Choosing among the T1 and T2′ conditions

Example 1: carbonyl sulfide with its O–C bond stretched to 2.05 Å, in 6-31G

Carbonyl sulfide (COS, SMILES O=C=S), with its O–C bond stretched from 1.15 to 2.05 Å. Its nuclei are fixed at these points, in Å:
O 0 0 2.324
C 0 0 0.274
S 0 0 −1.265
We keep 16 electrons in 24 localized RHF/6-31G orbitals, and freeze 14 core electrons. Filled in Hartree–Fock: 1 = s(O), 2 = px(O), 3 = py(O), 4 = sp(C), 5 = σ(C–S), 6 = πx(C–S), 7 = πy(C–S), 8 = s(S). Empty: 9 = pz(O), 10 = σ*(C–S), 11 = πx*(C–S), 12 = πy*(C–S). Outer (empty, and beyond the valence shells): 13–16 = s, px, py, pz on O; 17–20 = s, px, py, pz on C; 21–24 = s, px, py, pz on S.

H is the Hamiltonian in these orbitals, defined by its integrals rounded to doubles, and E₀ is its lowest singlet energy, in this finite basis and not the continuum. Energies are in millihartree, measured from the Hartree–Fock energy, rounded to −509.92708 hartree. Hartree–Fock means the solution that our iterations reach, which need not be the lowest. Bounds are proved, rounding errors included, and other numbers are only computed. The bounds are rounded outwards, and the windows between them come from the printed numbers. A solve can stop short of its optimum, usually by under 0.1 millihartree, so two solves of the same program can differ slightly.

A lower bound L comes from a semidefinite program that writes H − L as a sum of squares, plus terms that vanish at this electron number and spin. The P, Q and G conditions supply the squares O†O in which O is a sum of terms a_p a_q (P), of terms a†_p a†_q (Q), or of terms a†_p a_q and a constant (G). The T2′ condition supplies (C + u)†(C + u) + (C + v)(C + v)†, whose three-body parts cancel. Here C is a sum of cubic terms a†_p a_q a_r, and u and v are sums of single annihilators. The T1 condition supplies C†C + CC† with C a sum of terms a_p a_q a_r. For a singlet, T1 and T2′ each split by the spin of C, into a doublet and a quartet part. The quartet part of T2′ has no u or v, so it is plain T2. The dual program minimizes the energy over one- and two-electron density matrices that give the vanishing terms a zero mean and no allowed square a negative one. No real state need have these relaxed density matrices. A square's mean is a quadratic form in its coefficients, so each condition says that this form's matrix has no negative eigenvalue. To write it, we normal-order the terms with respect to Hartree–Fock, and count distinct products of spin-orbital operators as orthonormal.

An upper bound comes from a trial state, for which we try two or more choices of orbitals and starting point, suggested by a rough solve with the whole T2′ doublet, and keep the most promising. Apart from the bound, we compute the state's second-order perturbation correction, from a random sample of its terms if there are too many to sum.

A selected-CI trial state of about 500,000 determinants in localized orbitals gives E₀ ≤ −291.9, and second-order perturbation theory would lower its energy by 3.3. P, Q and G give E₀ ≥ −402.8, so the window between the bounds is 110.9 wide.

P, Q, G and the whole T2′ doublet give E₀ ≥ −307.4, a window of 15.5. With all of T1 and the T2 quartet as well, E₀ ≥ −306.2, a window of 14.3.

In full, the cubic conditions have 4600 rows (T1 doublet), 2024 rows (T1 quartet), 13824 rows (T2′ doublet) and 6624 rows (T2 quartet), one for each independent cubic term. We now start again without them, and add only some at a time, chosen by where their three orbital indices lie. Each round tries several additions, and keeps the one that gains most per new row. We stop after nine rounds, or sooner if we have fewer than four additions to try, or if what is left to gain is under 3% of the rise from our first bound to the whole T2′ doublet's. The sets of orbitals are these.
set | what it holds | orbitals
occupied | the filled orbitals | 1–8
C | the orbitals that involve C | 4–7, 10–12, 17–20
valence | the valence orbitals | 1–12
correlated | the orbitals whose occupation changes most in the trial state | 4, 9, 11, 12

Before trying a change, we find the lowest and the fifth-lowest eigenvalue of the enlarged matrix at the present relaxed density matrices, in thousandths. A negative eigenvalue is a violation, and any above −0.05 is shown as 0.

For each cubic condition we consider all its rows, those with a repeated index, and those with at least one, two or three indices in each set. A round's candidates are the ones that would add at least 20 rows and at least 25% to our cubic rows, with only one of each size for each condition. If there are more than nine, we make a quick estimate of the lowest eigenvalue with each, and try the six with the lowest ratio of that to √(new rows), and three others at random.

Round 1. We try 9 of the 54 candidates.
addition | new rows | lowest eigenvalue | fifth
(a) T1 doublet, all three indices in the valence set | 572 | −26.8 | −16.8
(b) T1 quartet, at least one index in the C set | 1738 | −10.1 | −6.6
(c) T2′ doublet, all three indices in the valence set | 1728 | −76.9 | −43.0
(d) T2′ doublet, all three indices in the correlated set | 64 | −12.5 | 0
(e) T2′ doublet, at least two indices in the correlated set | 1024 | −53.9 | −18.9
(f) T2′ doublet, at least one index in the correlated set | 5824 | −89.0 | −41.8
(g) T2 quartet, at least one index in the C set | 5610 | −30.8 | −19.4
(h) T2 quartet, all three indices in the correlated set | 24 | −6.5 | 0
(i) T2 quartet, a repeated index | 552 | −12.4 | −1.8
Gains (here and below, from the unrounded bounds), largest first: (f) 49.4, (c) 28.0, (g) 19.5, (e) 8.1, (a) 6.5, (b) 4.1, (i) 1.1, (d) 0.56, (h) 0.07.
We add (c), which gives E₀ ≥ −374.7, a window of 82.8.

Round 2, with 1728 rows of T2′ doublet. We try 9 of the 42 candidates.
addition | new rows | lowest eigenvalue | fifth
(a) T1 doublet, all three indices in the valence set | 572 | −6.7 | −2.6
(b) T1 quartet, at least one index in the occupied set | 1464 | −2.6 | −1.3
(c) T1 quartet, in full | 2024 | −2.7 | −2.3
(d) T2′ doublet, at least one index in the occupied set | 8064 | −26.3 | −14.6
(e) T2′ doublet, at least two indices in the C set | 4972 | −17.7 | −8.8
(f) T2′ doublet, at least two indices in the valence set | 5184 | −22.9 | −12.2
(g) T2′ doublet, at least one index in the valence set | 10368 | −29.2 | −16.3
(h) T2′ doublet, at least two indices in the correlated set | 576 | −7.4 | −3.0
(i) T2′ doublet, at least one index in the correlated set | 4608 | −23.7 | −10.1
Gains, largest first: (g) 66.8, (d) 59.2, (f) 48.4, (i) 33.3, (e) 28.8, (h) 6.2, (c) 0.73, (a) 0.56, (b) 0.44.
We add (h), which gives E₀ ≥ −368.5, a window of 76.6.

Round 3, with 2304 rows of T2′ doublet. We try 9 of the 35 candidates.
addition | new rows | lowest eigenvalue | fifth
(a) T1 quartet, at least one index in the valence set | 1804 | −2.2 | −1.8
(b) T2′ doublet, at least one index in the occupied set | 7812 | −19.2 | −12.7
(c) T2′ doublet, all three indices in the C set | 880 | −5.7 | −3.2
(d) T2′ doublet, at least two indices in the C set | 4576 | −11.2 | −7.5
(e) T2′ doublet, at least two indices in the valence set | 4608 | −14.0 | −9.8
(f) T2′ doublet, at least one index in the valence set | 9792 | −20.2 | −13.9
(g) T2′ doublet, at least one index in the correlated set | 4032 | −14.1 | −7.3
(h) T2′ doublet, in full | 11520 | −20.3 | −14.0
(i) T2 quartet, at least one index in the C set | 5610 | −6.3 | −2.7
Gains, largest first: (h) 61.1, (f) 60.6, (b) 56.3, (e) 42.2, (g) 27.1, (d) 24.1, (c) 10.1, (i) 3.6, (a) 0.36.
We add (c), which gives E₀ ≥ −358.4, a window of 66.5.

Round 4, with 3184 rows of T2′ doublet. We try 9 of the 32 candidates.
addition | new rows | lowest eigenvalue | fifth
(a) T1 doublet, at least one index in the correlated set | 1940 | −5.4 | −2.2
(b) T1 quartet, at least one index in the C set | 1738 | −0.9 | −0.5
(c) T1 quartet, in full | 2024 | −2.4 | −1.4
(d) T2′ doublet, at least two indices in the occupied set | 2088 | −7.4 | −5.6
(e) T2′ doublet, at least one index in the occupied set | 7200 | −15.1 | −11.0
(f) T2′ doublet, at least two indices in the valence set | 4128 | −11.5 | −8.6
(g) T2′ doublet, at least one index in the valence set | 8976 | −16.1 | −11.9
(h) T2′ doublet, at least one index in the correlated set | 3600 | −10.9 | −6.1
(i) T2′ doublet, a repeated index | 956 | −5.5 | −4.1
Gains, largest first: (g) 50.5, (e) 47.3, (f) 35.3, (h) 20.9, (d) 18.1, (i) 13.7, (a) 0.61, (c) 0.29, (b) 0.04.
We add (i), which gives E₀ ≥ −344.7, a window of 52.8.

Round 5, with 4140 rows of T2′ doublet. We try 9 of the 28 candidates.
addition | new rows | lowest eigenvalue | fifth
(a) T1 doublet, at least two indices in the occupied set | 1192 | −2.2 | −0.9
(b) T2′ doublet, at least two indices in the occupied set | 1872 | −4.2 | −2.8
(c) T2′ doublet, at least one index in the occupied set | 6744 | −9.9 | −7.3
(d) T2′ doublet, at least two indices in the C set | 3444 | −4.5 | −2.6
(e) T2′ doublet, at least two indices in the valence set | 3888 | −7.7 | −5.1
(f) T2′ doublet, at least one index in the valence set | 8388 | −10.3 | −7.6
(g) T2′ doublet, at least one index in the correlated set | 3492 | −7.2 | −3.4
(h) T2′ doublet, in full | 9684 | −10.4 | −7.7
(i) T2 quartet, at least one index in the occupied set | 4704 | −2.4 | −1.5
Gains, largest first: (h) 37.3, (f) 37.1, (c) 35.7, (e) 31.3, (g) 17.2, (b) 15.5, (d) 11.1, (i) 2.0, (a) 0.52.
We add (b), which gives E₀ ≥ −329.2, a window of 37.3.

Round 6, with 6012 rows of T2′ doublet. We try 9 of the 25 candidates.
addition | new rows | lowest eigenvalue | fifth
(a) T1 doublet, at least one index in the occupied set | 3240 | −4.8 | −3.3
(b) T1 doublet, at least two indices in the C set | 2013 | −4.5 | −1.5
(c) T1 doublet, at least two indices in the valence set | 2300 | −4.7 | −3.1
(d) T1 doublet, at least one index in the valence set | 4028 | −4.9 | −3.5
(e) T1 doublet, at least one index in the correlated set | 1940 | −4.5 | −0.4
(f) T2′ doublet, at least two indices in the valence set | 2016 | −4.6 | −2.2
(g) T2′ doublet, at least one index in the correlated set | 3060 | −4.7 | −3.0
(h) T2 quartet, at least one index in the occupied set | 4704 | −1.2 | −0.8
(i) T2 quartet, at least two indices in the valence set | 3312 | −1.1 | −0.7
Gains, largest first: (f) 15.7, (g) 15.4, (d) 3.1, (c) 1.7, (a) 1.3, (h) 0.45, (b) 0.40, (i) 0.37, (e) 0.24.
We add (f), which gives E₀ ≥ −313.4, a window of 21.5.

Round 7, with 8028 rows of T2′ doublet. We try 9 of the 18 candidates.
addition | new rows | lowest eigenvalue | fifth
(a) T1 doublet, at least one index in the occupied set | 3240 | −3.3 | −2.8
(b) T1 doublet, at least two indices in the C set | 2013 | −3.0 | −0.4
(c) T1 doublet, at least one index in the C set | 3872 | −3.4 | −0.9
(d) T1 doublet, at least two indices in the valence set | 2300 | −3.2 | −2.6
(e) T1 doublet, at least one index in the valence set | 4028 | −3.4 | −3.2
(f) T1 doublet, in full | 4600 | −3.4 | −3.3
(g) T1 quartet, in full | 2024 | −1.2 | 0
(h) T2′ doublet, at least one index in the C set | 4620 | −1.5 | −0.7
(i) T2 quartet, at least two indices in the C set | 2893 | 0 | 0
Gains, largest first: (h) 3.8, (f) 2.1, (e) 1.9, (d) 1.1, (a) 0.81, (c) 0.40, (b) 0.05, (g) 0.05, (i) 0.00.
We add (h), which gives E₀ ≥ −309.7, a window of 17.8.

Round 8, with 12648 rows of T2′ doublet.
addition | new rows | lowest eigenvalue | fifth
(a) T1 doublet, at least one index in the occupied set | 3240 | −2.9 | −2.0
(b) T1 doublet, at least one index in the C set | 3872 | −2.6 | −0.5
(c) T1 doublet, at least one index in the valence set | 4028 | −3.2 | −2.6
(d) T1 doublet, in full | 4600 | −3.2 | −2.6
(e) T2 quartet, at least one index in the occupied set | 4704 | −0.6 | −0.4
(f) T2 quartet, at least one index in the C set | 5610 | −0.9 | −0.4
(g) T2 quartet, at least two indices in the valence set | 3312 | −0.7 | −0.4
(h) T2 quartet, at least one index in the valence set | 5832 | −1.0 | −0.7
(i) T2 quartet, in full | 6624 | −1.0 | −0.7
Gains, largest first: (d) 1.7, (c) 1.6, (a) 0.71, (b) 0.19, (i) 0.07, (h) 0.05, (f) 0.04, (e) 0.01, (g) 0.01.
We add (c), which gives E₀ ≥ −308.1, a window of 16.2.

Example 2: carbonyl sulfide with its C–S bond stretched to 2.85 Å, in 6-31G

The definitions and methods carry over from above, with every symbol now referring to this example.

Carbonyl sulfide (COS, SMILES O=C=S), with its C–S bond stretched from 1.54 to 2.85 Å. Its nuclei are fixed at these points, in Å:
O 0 0 2.366
C 0 0 1.212
S 0 0 −1.638
We keep 16 electrons in 24 localized RHF/6-31G orbitals, and freeze 14 core electrons. Filled in Hartree–Fock: 1 = sp(O), 2 = σ(O–C), 3 = πx(O–C), 4 = πy(O–C), 5 = sp(C), 6 = s(S), 7 = px(S), 8 = py(S). Empty: 9 = σ*(O–C), 10 = πx*(O–C), 11 = πy*(O–C), 12 = pz(S). Outer (empty, and beyond the valence shells): 13–16 = s, px, py, pz on O; 17–20 = s, px, py, pz on C; 21–24 = s, px, py, pz on S.

Energies are in millihartree, measured from the Hartree–Fock energy, rounded to −510.06908 hartree.

A selected-CI trial state of about 500,000 determinants in localized orbitals gives E₀ ≤ −269.5, and second-order perturbation theory would lower its energy by 1.2. P, Q and G give E₀ ≥ −343.3, so the window between the bounds is 73.8 wide.

P, Q, G and the whole T2′ doublet give E₀ ≥ −274.5, a window of 5.0. With all of T1 and the T2 quartet as well, E₀ ≥ −274.3, a window of 4.8.

In full, the cubic conditions have 4600 rows (T1 doublet), 2024 rows (T1 quartet), 13824 rows (T2′ doublet) and 6624 rows (T2 quartet), one for each independent cubic term. The sets of orbitals are these.
set | what it holds | orbitals
occupied | the filled orbitals | 1–8
C | the orbitals that involve C | 2–5, 9–11, 17–20
π | the π bonds and antibonds | 3, 4, 10, 11
correlated | the orbitals whose occupation changes most in the trial state | 1–5, 7–12

Round 1. We try 9 of the 42 candidates.
addition | new rows | lowest eigenvalue | fifth
(a) T1 doublet, all three indices in the correlated set | 440 | −19.8 | −16.1
(b) T1 doublet, at least two indices in the correlated set | 2013 | −22.2 | −19.3
(c) T2′ doublet, at least two indices in the occupied set | 3584 | −38.1 | −29.1
(d) T2′ doublet, all three indices in the correlated set | 1331 | −59.0 | −35.2
(e) T2′ doublet, at least two indices in the correlated set | 6050 | −71.6 | −40.9
(f) T2′ doublet, all three indices in the π set | 64 | −11.6 | −10.0
(g) T2′ doublet, at least two indices in the π set | 1024 | −27.9 | −20.2
(h) T2 quartet, all three indices in the correlated set | 605 | −23.3 | −15.6
(i) T2 quartet, at least one index in the correlated set | 5610 | −25.9 | −18.2
Gains (here and below, from the unrounded bounds), largest first: (e) 47.8, (c) 28.3, (i) 19.4, (d) 14.9, (b) 13.7, (g) 7.1, (h) 5.4, (a) 5.3, (f) 0.73.
We add (a), which gives E₀ ≥ −338.0, a window of 68.5.

Round 2, with 440 rows of T1 doublet. We try 9 of the 39 candidates.
addition | new rows | lowest eigenvalue | fifth
(a) T1 doublet, at least two indices in the occupied set | 884 | −4.3 | −2.8
(b) T1 quartet, at least one index in the correlated set | 1738 | −7.4 | −3.5
(c) T2′ doublet, at least one index in the occupied set | 9728 | −54.7 | −26.8
(d) T2′ doublet, all three indices in the correlated set | 1331 | −33.5 | −17.6
(e) T2′ doublet, at least two indices in the correlated set | 6050 | −49.7 | −25.7
(f) T2′ doublet, at least one index in the correlated set | 11627 | −56.7 | −29.7
(g) T2′ doublet, a repeated index | 1680 | −19.9 | −8.8
(h) T2′ doublet, in full | 13824 | −57.0 | −29.8
(i) T2 quartet, in full | 6624 | −13.9 | −10.3
Gains, largest first: (h) 63.5, (f) 60.7, (c) 58.3, (e) 42.4, (i) 18.1, (d) 9.7, (g) 9.7, (b) 2.7, (a) 2.1.
We add (d), which gives E₀ ≥ −328.3, a window of 58.8.

Round 3, with 440 rows of T1 doublet and 1331 rows of T2′ doublet. We try 9 of the 34 candidates.
addition | new rows | lowest eigenvalue | fifth
(a) T1 doublet, at least two indices in the occupied set | 884 | −1.9 | −1.5
(b) T1 quartet, at least one index in the occupied set | 1464 | −4.3 | −2.5
(c) T2′ doublet, at least one index in the occupied set | 8461 | −27.4 | −13.7
(d) T2′ doublet, all three indices in the C set | 988 | −9.0 | −4.4
(e) T2′ doublet, at least two indices in the C set | 5119 | −18.8 | −8.8
(f) T2′ doublet, at least one index in the π set | 4836 | −16.2 | −12.5
(g) T2′ doublet, at least two indices in the correlated set | 4719 | −21.5 | −11.0
(h) T2′ doublet, at least one index in the correlated set | 10296 | −28.9 | −14.3
(i) T2′ doublet, a repeated index | 1339 | −9.6 | −5.0
Gains, largest first: (h) 51.0, (c) 49.8, (g) 32.8, (f) 26.5, (e) 26.2, (i) 15.7, (d) 9.4, (b) 1.1, (a) 0.45.
We add (i), which gives E₀ ≥ −312.6, a window of 43.1.

Round 4, with 440 rows of T1 doublet and 2670 rows of T2′ doublet. We try 9 of the 28 candidates.
addition | new rows | lowest eigenvalue | fifth
(a) T1 quartet, at least two indices in the correlated set | 880 | −0.4 | 0
(b) T2′ doublet, at least one index in the occupied set | 7818 | −12.5 | −7.2
(c) T2′ doublet, all three indices in the C set | 780 | −4.4 | −2.2
(d) T2′ doublet, at least two indices in the C set | 4566 | −9.4 | −4.9
(e) T2′ doublet, at least two indices in the correlated set | 4290 | −8.4 | −5.5
(f) T2′ doublet, at least one index in the correlated set | 9438 | −13.5 | −7.6
(g) T2′ doublet, in full | 11154 | −13.6 | −7.6
(h) T2 quartet, at least two indices in the occupied set | 1696 | −1.9 | 0
(i) T2 quartet, in full | 6624 | −2.6 | −1.5
Gains, largest first: (g) 38.1, (f) 37.8, (b) 36.3, (e) 27.8, (d) 20.0, (c) 7.6, (i) 4.4, (h) 0.47, (a) 0.01.
We add (c), which gives E₀ ≥ −305.0, a window of 35.5.

Round 5, with 440 rows of T1 doublet and 3450 rows of T2′ doublet. We try 9 of the 22 candidates.
addition | new rows | lowest eigenvalue | fifth
(a) T1 doublet, at least one index in the C set | 3452 | −1.6 | −1.4
(b) T1 quartet, in full | 2024 | −0.9 | −0.5
(c) T2′ doublet, at least two indices in the occupied set | 2166 | −3.7 | −2.8
(d) T2′ doublet, at least one index in the occupied set | 7242 | −9.8 | −6.1
(e) T2′ doublet, at least two indices in the correlated set | 3786 | −5.8 | −4.2
(f) T2′ doublet, at least one index in the correlated set | 8682 | −10.7 | −6.4
(g) T2′ doublet, at least one index in the π set | 3948 | −5.1 | −3.9
(h) T2′ doublet, in full | 10374 | −10.8 | −6.5
(i) T2 quartet, at least one index in the correlated set | 5610 | −1.3 | −1.0
Gains, largest first: (h) 30.5, (f) 30.1, (d) 29.1, (e) 21.7, (g) 15.8, (c) 13.7, (a) 2.2, (i) 1.7, (b) 0.11.
We add (c), which gives E₀ ≥ −291.3, a window of 21.8.

Round 6, with 440 rows of T1 doublet and 5616 rows of T2′ doublet. We try 9 of the 22 candidates.
addition | new rows | lowest eigenvalue | fifth
(a) T1 doublet, at least two indices in the C set | 1705 | −0.8 | −0.2
(b) T1 doublet, at least two indices in the correlated set | 1573 | −2.0 | −1.0
(c) T1 doublet, at least one index in the correlated set | 3432 | −2.0 | −1.7
(d) T2′ doublet, at least one index in the occupied set | 5076 | −4.7 | −2.8
(e) T2′ doublet, at least two indices in the C set | 3006 | −2.6 | −1.5
(f) T2′ doublet, at least one index in the π set | 2958 | −2.7 | −2.0
(g) T2′ doublet, at least two indices in the correlated set | 2124 | −3.9 | −2.0
(h) T2′ doublet, at least one index in the correlated set | 6516 | −4.9 | −3.4
(i) T2′ doublet, in full | 8208 | −4.9 | −3.5
Gains, largest first: (i) 16.8, (h) 16.3, (d) 15.3, (g) 11.1, (f) 8.5, (e) 7.6, (c) 1.2, (b) 0.02, (a) 0.00.
We add (g), which gives E₀ ≥ −280.1, a window of 10.6.

Round 7, with 440 rows of T1 doublet and 7740 rows of T2′ doublet. We try 9 of the 13 candidates.
addition | new rows | lowest eigenvalue | fifth
(a) T1 doublet, at least one index in the occupied set | 2820 | −1.9 | −0.5
(b) T1 doublet, at least one index in the correlated set | 3432 | −2.0 | −0.8
(c) T1 doublet, in full | 4160 | −2.0 | −1.2
(d) T2′ doublet, at least one index in the occupied set | 3312 | −2.5 | −1.6
(e) T2′ doublet, at least one index in the correlated set | 4392 | −3.4 | −1.1
(f) T2′ doublet, in full | 6084 | −3.4 | −1.9
(g) T2 quartet, at least one index in the occupied set | 4704 | −0.9 | 0
(h) T2 quartet, at least one index in the π set | 2824 | 0 | 0
(i) T2 quartet, in full | 6624 | −0.9 | 0
Gains, largest first: (f) 5.6, (e) 5.3, (d) 4.9, (i) 0.32, (g) 0.26, (a) 0.04, (c) 0.04, (h) 0.04, (b) 0.03.
We add (d), which gives E₀ ≥ −275.2, a window of 5.7.

Example 3: carbon disulfide with its S1–C and C–S3 bonds stretched to 2.35 Å, in 6-31G

The definitions and methods carry over from above, with every symbol now referring to this example.

Carbon disulfide (CS₂, SMILES S=C=S, with its heavy atoms numbered from the left), with its S1–C and C–S3 bonds stretched from 1.55 to 2.35 Å. Its nuclei are fixed at these points, in Å:
S1 0 0 2.35
C 0 0 0
S3 0 0 −2.35
We keep 16 electrons in 24 localized RHF/6-31G orbitals, and freeze 22 core electrons. Filled in Hartree–Fock: 1 = s(S1), 2 = px(S1), 3 = py(S1), 4 = σ(S1–C–S3), 5 = s(C), 6 = s(S3), 7 = px(S3), 8 = py(S3). Empty: 9 = σ*(S1–C), 10 = px(C), 11 = py(C), 12 = σ*(C–S3). Outer (empty, and beyond the valence shells): 13–16 = s, px, py, pz on S1; 17–20 = s, px, py, pz on C; 21–24 = s, px, py, pz on S3.

Energies are in millihartree, measured from the Hartree–Fock energy, rounded to −832.50857 hartree.

A selected-CI trial state of about 500,000 determinants in natural orbitals gives E₀ ≤ −283.5, and second-order perturbation theory would lower its energy by 5.1. P, Q and G give E₀ ≥ −403.4, so the window between the bounds is 119.9 wide.

P, Q, G and the whole T2′ doublet give E₀ ≥ −309.5, a window of 26.0. With all of T1 and the T2 quartet as well, E₀ ≥ −308.1, a window of 24.6.

In full, the cubic conditions have 4600 rows (T1 doublet), 2024 rows (T1 quartet), 13824 rows (T2′ doublet) and 6624 rows (T2 quartet), one for each independent cubic term. The sets of orbitals are these.
set | what it holds | orbitals
occupied | the filled orbitals | 1–8
empty | the empty orbitals | 9–24
S3 | the orbitals that involve S3 | 4, 6–8, 12, 21–24
correlated | the orbitals whose occupation changes most in the trial state | 2–4, 7–12

Round 1. We try 9 of the 43 candidates.
addition | new rows | lowest eigenvalue | fifth
(a) T1 doublet, at least two indices in the empty set | 3408 | −31.9 | −7.2
(b) T1 doublet, all three indices in the correlated set | 240 | −34.4 | −7.3
(c) T1 quartet, all three indices in the correlated set | 84 | −35.9 | −8.0
(d) T1 quartet, at least two indices in the correlated set | 624 | −41.6 | −15.1
(e) T2′ doublet, all three indices in the correlated set | 729 | −68.6 | −45.1
(f) T2′ doublet, at least two indices in the correlated set | 4374 | −114.2 | −68.6
(g) T2 quartet, at least two indices in the occupied set | 1696 | −33.9 | −29.8
(h) T2 quartet, all three indices in the empty set | 1920 | −1.4 | −0.4
(i) T2 quartet, all three indices in the correlated set | 324 | −36.1 | −25.2
Gains (here and below, from the unrounded bounds), largest first: (f) 40.9, (e) 10.0, (g) 8.9, (d) 2.9, (a) 1.7, (c) 1.3, (i) 1.2, (b) 0.86, (h) 0.13.
We add (c), which gives E₀ ≥ −402.1, a window of 118.6.

Round 2, with 84 rows of T1 quartet. We try 9 of the 45 candidates.
addition | new rows | lowest eigenvalue | fifth
(a) T1 doublet, all three indices in the correlated set | 240 | −21.4 | −2.6
(b) T1 doublet, a repeated index | 552 | −20.9 | −6.4
(c) T1 quartet, at least one index in the empty set | 1894 | −15.0 | −8.6
(d) T2′ doublet, at least one index in the occupied set | 9728 | −115.6 | −73.5
(e) T2′ doublet, all three indices in the correlated set | 729 | −67.8 | −39.7
(f) T2′ doublet, at least two indices in the correlated set | 4374 | −115.5 | −62.9
(g) T2′ doublet, at least one index in the correlated set | 10449 | −123.4 | −78.7
(h) T2 quartet, all three indices in the occupied set | 224 | −0.9 | −0.8
(i) T2 quartet, all three indices in the correlated set | 324 | −32.3 | −17.9
Gains, largest first: (g) 81.9, (d) 75.2, (f) 39.7, (e) 8.9, (c) 3.1, (b) 0.92, (i) 0.90, (a) 0.44, (h) 0.07.
We add (e), which gives E₀ ≥ −393.2, a window of 109.7.

Round 3, with 84 rows of T1 quartet and 729 rows of T2′ doublet. We try 9 of the 44 candidates.
addition | new rows | lowest eigenvalue | fifth
(a) T1 doublet, all three indices in the empty set | 1360 | 0 | 0
(b) T1 quartet, all three indices in the empty set | 556 | −0.5 | 0
(c) T2′ doublet, all three indices in the occupied set | 387 | −31.2 | −15.1
(d) T2′ doublet, at least two indices in the occupied set | 3159 | −55.4 | −34.6
(e) T2′ doublet, at least one index in the occupied set | 9063 | −97.9 | −46.8
(f) T2′ doublet, all three indices in the empty set | 4032 | −12.5 | −9.7
(g) T2′ doublet, at least two indices in the correlated set | 3645 | −90.3 | −21.9
(h) T2′ doublet, at least one index in the correlated set | 9720 | −99.1 | −49.4
(i) T2′ doublet, a repeated index | 1455 | −61.9 | −25.3
Gains, largest first: (h) 73.0, (e) 72.6, (d) 33.9, (g) 30.8, (i) 27.8, (c) 10.5, (f) 7.8, (a) 0.00, (b) 0.00.
We add (c), which gives E₀ ≥ −382.7, a window of 99.2.

Round 4, with 84 rows of T1 quartet and 1116 rows of T2′ doublet. We try 9 of the 40 candidates.
addition | new rows | lowest eigenvalue | fifth
(a) T1 doublet, at least one index in the occupied set | 3240 | −15.2 | −9.4
(b) T1 quartet, at least two indices in the S3 set | 590 | −4.4 | −1.2
(c) T1 quartet, at least one index in the correlated set | 1485 | −7.4 | −1.8
(d) T2′ doublet, at least one index in the occupied set | 8676 | −53.5 | −30.4
(e) T2′ doublet, in full | 12708 | −58.7 | −33.8
(f) T2′ doublet, at least two indices in the correlated set | 3420 | −48.4 | −18.3
(g) T2′ doublet, at least one index in the correlated set | 9360 | −57.4 | −32.2
(h) T2′ doublet, a repeated index | 1344 | −24.6 | −9.7
(i) T2 quartet, a repeated index | 552 | −17.1 | −0.8
Gains, largest first: (e) 73.2, (g) 64.3, (d) 62.1, (f) 26.3, (h) 18.4, (a) 3.7, (i) 0.75, (c) 0.44, (b) 0.21.
We add (h), which gives E₀ ≥ −364.3, a window of 80.8.

Round 5, with 84 rows of T1 quartet and 2460 rows of T2′ doublet. We try 9 of the 31 candidates.
addition | new rows | lowest eigenvalue | fifth
(a) T1 doublet, at least one index in the correlated set | 3480 | −9.6 | −4.1
(b) T1 quartet, at least two indices in the empty set | 1486 | −3.8 | −0.3
(c) T2′ doublet, at least two indices in the occupied set | 2448 | −13.6 | −8.9
(d) T2′ doublet, at least one index in the occupied set | 8028 | −31.3 | −21.3
(e) T2′ doublet, in full | 11364 | −36.0 | −23.5
(f) T2′ doublet, at least one index in the S3 set | 8718 | −28.0 | −15.4
(g) T2′ doublet, at least two indices in the correlated set | 3060 | −27.7 | −12.8
(h) T2′ doublet, at least one index in the correlated set | 8640 | −35.6 | −23.1
(i) T2 quartet, all three indices in the empty set | 1920 | 0 | 0
Gains, largest first: (e) 54.8, (h) 52.6, (d) 49.5, (f) 33.4, (g) 28.7, (c) 22.1, (a) 2.6, (b) 0.14, (i) 0.02.
We add (g), which gives E₀ ≥ −335.6, a window of 52.1.

Round 6, with 84 rows of T1 quartet and 5520 rows of T2′ doublet. We try 9 of the 26 candidates.
addition | new rows | lowest eigenvalue | fifth
(a) T1 doublet, at least one index in the correlated set | 3480 | −3.5 | −2.9
(b) T1 quartet, at least one index in the empty set | 1894 | −3.0 | 0
(c) T1 quartet, at least one index in the correlated set | 1485 | −3.0 | 0
(d) T2′ doublet, at least one index in the occupied set | 5400 | −8.6 | −5.6
(e) T2′ doublet, at least two indices in the empty set | 6936 | −9.5 | −4.4
(f) T2′ doublet, in full | 8304 | −10.0 | −6.1
(g) T2′ doublet, at least two indices in the S3 set | 2364 | −7.4 | −3.8
(h) T2′ doublet, at least one index in the S3 set | 6246 | −8.6 | −4.2
(i) T2′ doublet, at least one index in the correlated set | 5580 | −9.7 | −5.1
Gains, largest first: (f) 26.0, (d) 24.3, (i) 23.9, (e) 17.5, (h) 14.0, (g) 9.0, (a) 1.5, (b) 0.03, (c) 0.03.
We add (d), which gives E₀ ≥ −311.3, a window of 27.8.

Round 7, with 84 rows of T1 quartet and 10920 rows of T2′ doublet. We try 9 of the 11 candidates.
addition | new rows | lowest eigenvalue | fifth
(a) T1 doublet, at least one index in the occupied set | 3240 | −2.7 | −1.7
(b) T1 doublet, at least two indices in the empty set | 3408 | 0 | 0
(c) T1 doublet, at least one index in the empty set | 4432 | −3.6 | −3.1
(d) T1 doublet, at least one index in the correlated set | 3480 | −3.6 | −3.0
(e) T1 doublet, in full | 4600 | −3.6 | −3.2
(f) T2′ doublet, in full | 2904 | −0.7 | −0.5
(g) T2 quartet, at least one index in the occupied set | 4704 | 0 | 0
(h) T2 quartet, at least two indices in the empty set | 4928 | 0 | 0
(i) T2 quartet, in full | 6624 | 0 | 0
Gains, largest first: (f) 1.7, (c) 1.5, (e) 1.5, (d) 1.4, (a) 0.58, (b) 0.04, (g) 0.04, (h) 0.04, (i) 0.04.
We add (f), which gives E₀ ≥ −309.5, a window of 26.0.